Laser alignment of 4-methyl-1H-imidazole at 100 GW/cm²

Treat 4-methyl-1H-imidazole (SMILES Cc1c[nH]cn1) as a rigid rotor with polarizabilities 11.28, 9.64 and 6.18 Å³ along its principal axes of inertia a, b and c (B3LYP/def2-SVPD), in a linearly polarized, nonresonant laser. With no angular momentum about the polarization, a state is a function of the polarization's direction n = (x, y, z) in that frame. In GHz, with L = −i n×∇ on the unit sphere, rounded rotational constants, a coupling of 0.3163 per Å³·GW/cm² and an isotropic shift dropped,

H = 8.97 L_x² + 3.49 L_y² + 2.56 L_z² − 161x² − 109y².

Ignoring nuclear spin, bound the ground level E, the distance δ to the lowest level that is odd under n → −n, and the alignment ⟨x²⟩. All claims are about this model, not about experiment.

Bounds, including derived ones, are rounded outwards (lower ones down, upper ones up). Percentages come from the printed numbers.

Write X = x², Y = y² and Z = z², so that X + Y + Z = 1. Since ‖(iL_x − w·yz)ψ‖² ≥ 0, L_x² ≥ w(Z − Y) − w²YZ for any real w, and cyclically for the other axes. The choices w = (−1.8, 6, −4.22) give

8.97 L_x² ≥ −16.146(Z − Y) − 29.0628YZ,
3.49 L_y² ≥ 20.94(X − Z) − 125.64ZX,
2.56 L_z² ≥ −10.8032(Y − X) − 45.589504XY,

so H ≥ U ≈ −129.257X − 103.657Y − 37.086Z − 29.063YZ − 125.64ZX − 45.59XY. A quadratic on a triangle is lowest at a corner, or at a stationary point of an edge or of the inside. The corners give −129.257, −103.657 and −37.086, and the stationary points −131.486 at (0.867, 0, 0.133), −131.448 at (0.781, 0.219, 0) and −131.537 at (0.824, 0.098, 0.078). Hence E ≥ −131.54, where the potential alone gives −161.

The table shows what each square is worth, with the other w's optimized again. If the w's add to zero, U is the local energy of the exponential of a quadratic form, as in Barta's method. Slack is the distance to the best upper bound below, −128.85096815, relative to the zero-point energy 32.1.

choice | bound | slack
all three free | −131.54 | 8.4%
sum zero: (−1.8, 6, −4.2) | −131.55 | 8.4%
without 8.97 L_x² | −132.33 | 11%
without 3.49 L_y² | −146.5 | 55%
without 2.56 L_z² | −137.84 | 28%

Here the third free parameter gains almost nothing over Barta's form.

From above, |x|⁵ has ⟨x²⟩ = 11/13 and energy 6.05·25/9 − 161·11/13 − 109/13, so E ≤ −127.80, too high by 3.3% of the zero-point energy. To converge, keep the spherical harmonics of one parity up to degree J (Ritz's upper bound), and among the rest replace the potential by −161. That lowers H and leaves only degree J + 2 coupled, while higher degrees lie above 2.56(J + 4)(J + 5) − 161.

J (even, odd) | E | odd level | δ | time
0, 1 | [−161, −90] | [−149, −112] | [−59, 49] | 8 ms
2, 3 | [−137, −123] | [−130.5, −127.1] | [−8, 10] | 10 ms
4, 5 | [−129.10, −128.47] | [−128.839, −128.740] | [−0.37, 0.36] | 10 ms
6, 7 | [−128.855, −128.841] | [−128.8083, −128.8068] | [0.032, 0.049] | 20 ms
8, 9 | [−128.85100, −128.85086] | [−128.807988, −128.807976] | [0.04287, 0.04303] | 20 ms
10, 11 | [−128.85096826, −128.85096756] | [−128.80798559, −128.80798554] | [0.0429819, 0.0429828] | 30 ms
12, 13 | [−128.85096817, −128.85096815] | [−128.80798559, −128.80798557] | [0.0429825, 0.0429826] | 50 ms

This passes the three squares at J = 4. Without the laser δ would be 6.05, so it is now 0.0071 of that. E is concave in the coefficient 161 of −x², with slope −⟨x²⟩. It is at least −127.2177 at 159 and −130.4891 at 163, and at most −128.8509 midway. So (−127.2177 + 128.8509)/2 ≤ ⟨x²⟩ ≤ (−128.8509 + 130.4891)/2, and the a axis of 4-methyl-1H-imidazole has 0.8166 ≤ ⟨x²⟩ ≤ 0.8191. The last Ritz state has means (0.818, 0.106, 0.077) for (X, Y, Z), uncertified.

Gaps and ratios use the printed bounds unless stated. Intermediate decimals and uncertified values are each rounded from full precision.